Delsarte–Yudin bounds for 104 axes on ℝP⁵ with the Riesz repulsion 1/√r

N = 104 undirected axes in ℝ⁶ act as classical particles. Two at an angle θ have the distance r = sin θ. The energy E sums 1/√r over all 5356 pairs, and E₀ is its minimum.

Bounds are rounded outwards (lower ones down, upper ones up). Gaps come from the printed bounds, and shares of the gap are rounded so that they add up.

With t = cos²θ, a pair has f(t) = 1/(1 − t)^(1/4). The zonal polynomials of ℝP⁵ are P₁ = (6t − 1)/5, P₂ = (80t² − 48t + 3)/35, P₃ = (112t³ − 120t² + 30t − 1)/21, P₄ = (2304t⁴ − 3584t³ + 1680t² − 240t + 5)/165, … By the addition theorem, each structure factor S_k = 1 + (1/52) Σ_pairs P_k(t) is a sum of squares. For h = Σ c_k P_k,
E = 5408 c₀ − 52 h(1) + Σ_pairs (f − h) + 52 Σ_(k≥1) c_k S_k,
so E₀ ≥ 5408 c₀ − 52 h(1) if h ≤ f and c₁, c₂, … ≥ 0.

Where should h touch f? The uniform moments are ⟨t^j⟩ = 1/6, 1/16, 1/32, 7/384, … If S₁ to S_m vanished, a particle's 103 partners would have Σ t^j = 104⟨t^j⟩ − 1 = 49/3, 11/2, 9/4, 43/48, … up to j = m. Rule m, the Gauss or Radau quadrature for these sums, puts w partners at each root t of a polynomial. As f's derivatives are nonnegative, its Hermite interpolant there is an h ≤ f. Each has c_k ≥ 0, and proves E₀ ≥ 52 Σ w f. The last column is the rule's own 1 + Σ w P_(m+1)(t), which no real configuration can make negative. All entries are calculated from the unrounded t and w.
m | polynomial | t (w) | f(t) | lower bound | S_(m+1)
1 | 309t − 49 | 0.159 (103) | 1.044 | 5592.2 | −6.7
2 | t(98t − 33) | 0 (54.49), 0.337 (48.51) | 1.000, 1.108 | 5628.65 | −2.1
3 | 830t² − 393t + 18 | 0.051 (73.22), 0.422 (29.78) | 1.013, 1.147 | 5634.096 | 0.70
At m = 4, the rule has a root outside (0, 1). Rule 3 has S₅ = 3.1, S₆ = −0.91, S₇ = 1.6, S₈ = 1.1, S₉ = 1.1.

For an explicit h of degree 3, round the nodes to 0.05, 0.05, 0.4, 0.4 (doubled where h is tangent). Calculated unrounded and shown to 7 decimals, f's divided differences are
order 0: 1.0129059, 1.0129059, 1.1362194, 1.1362194
order 1: 0.2665542, 0.3523242, 0.4734247
order 2: 0.2450572, 0.3460015
order 3: 0.2884123
h = 1.0129059 + 0.2665542(t − 0.05) + 0.2450572(t − 0.05)² + 0.2884123(t − 0.05)²(t − 0.4)
= 0.9999024 + 0.254306t + 0.100851t² + 0.2884123t³
= 1.0576028 + 0.352476 P₁ + 0.1793156 P₂ + 0.0540773 P₃.
Here f − h = (t − 0.05)²(t − 0.4)² f⁽⁴⁾(ξ)/24 ≥ 0, h(1) = 1.643472 and E₀ ≥ 5634.05.

Rule 3 violates S₆ ≥ 0. Linear programs go further, with h ≤ f proved in interval arithmetic.
degree | k > 3 held at S_k ≈ 0 | nearest shells t (w) with w ≥ 0.01, uncertified | lower bound | next S_k ≤ −0.002 (k ≤ 16) | seconds
6 | 6 | 0 (19.31), 0.078 (55.9), 0.431 (27.79) | 5634.293 | – | 0.06

The best of 358 numerical descents has, numerically, 104 inequivalent sites, with t from 0 to 0.562. Its verified energy gives 5634.293 ≤ E₀ ≤ 5634.857. Random positions average 5676.52, so the correlation energy (the amount that the upper bound saves) is 41.66. Relative to the correlation energy, the gap is 102% at degree 1, 15% at 2, 1.8% at 3 and 1.4% at 6.

Of the remaining gap of 0.564, Σ (f − h) supplies 68.4% (all shares are uncertified, and from unrounded values). Here the trial's pairs are assigned to the relaxed optimum's nearest shell in t:
r | partners, relaxed | partners, trial | share of gap
0.754 | 27.8 | 27.19 | 51.1%
0.960 | 55.9 | 43.04 | 15.0%
1.000 | 19.3 | 32.77 | 2.3%
The S_k supply 31.6%. Forbidding P_k at degree 6 adds the last column to the relative gap. A 0 means zero within the solvers' tolerance.
k | c_k | relaxed S_k | trial S_k | share of gap | loss
1 | 0.354 | 0 | 1.5×10⁻⁵ | under 0.1% | 566%
2 | 0.184 | 0 | 0.00063 | 1.1% | 91%
3 | 0.0581 | 0 | 0.011 | 5.8% | 12%
4 | 0 | 0.90 | 1.2 | 0% | 0
5 | 0 | 2.5 | 1.7 | 0% | 0
6 | 0.00473 | 0 | 0.57 | 24.7% | 0.47%

No slack term can exceed the gap, so a ground state has every r ≥ 0.21 (by interval bounds on the last f − h; the trial's least is 0.662) and S₁ ≤ 0.564/(52c₁) ≤ 0.031.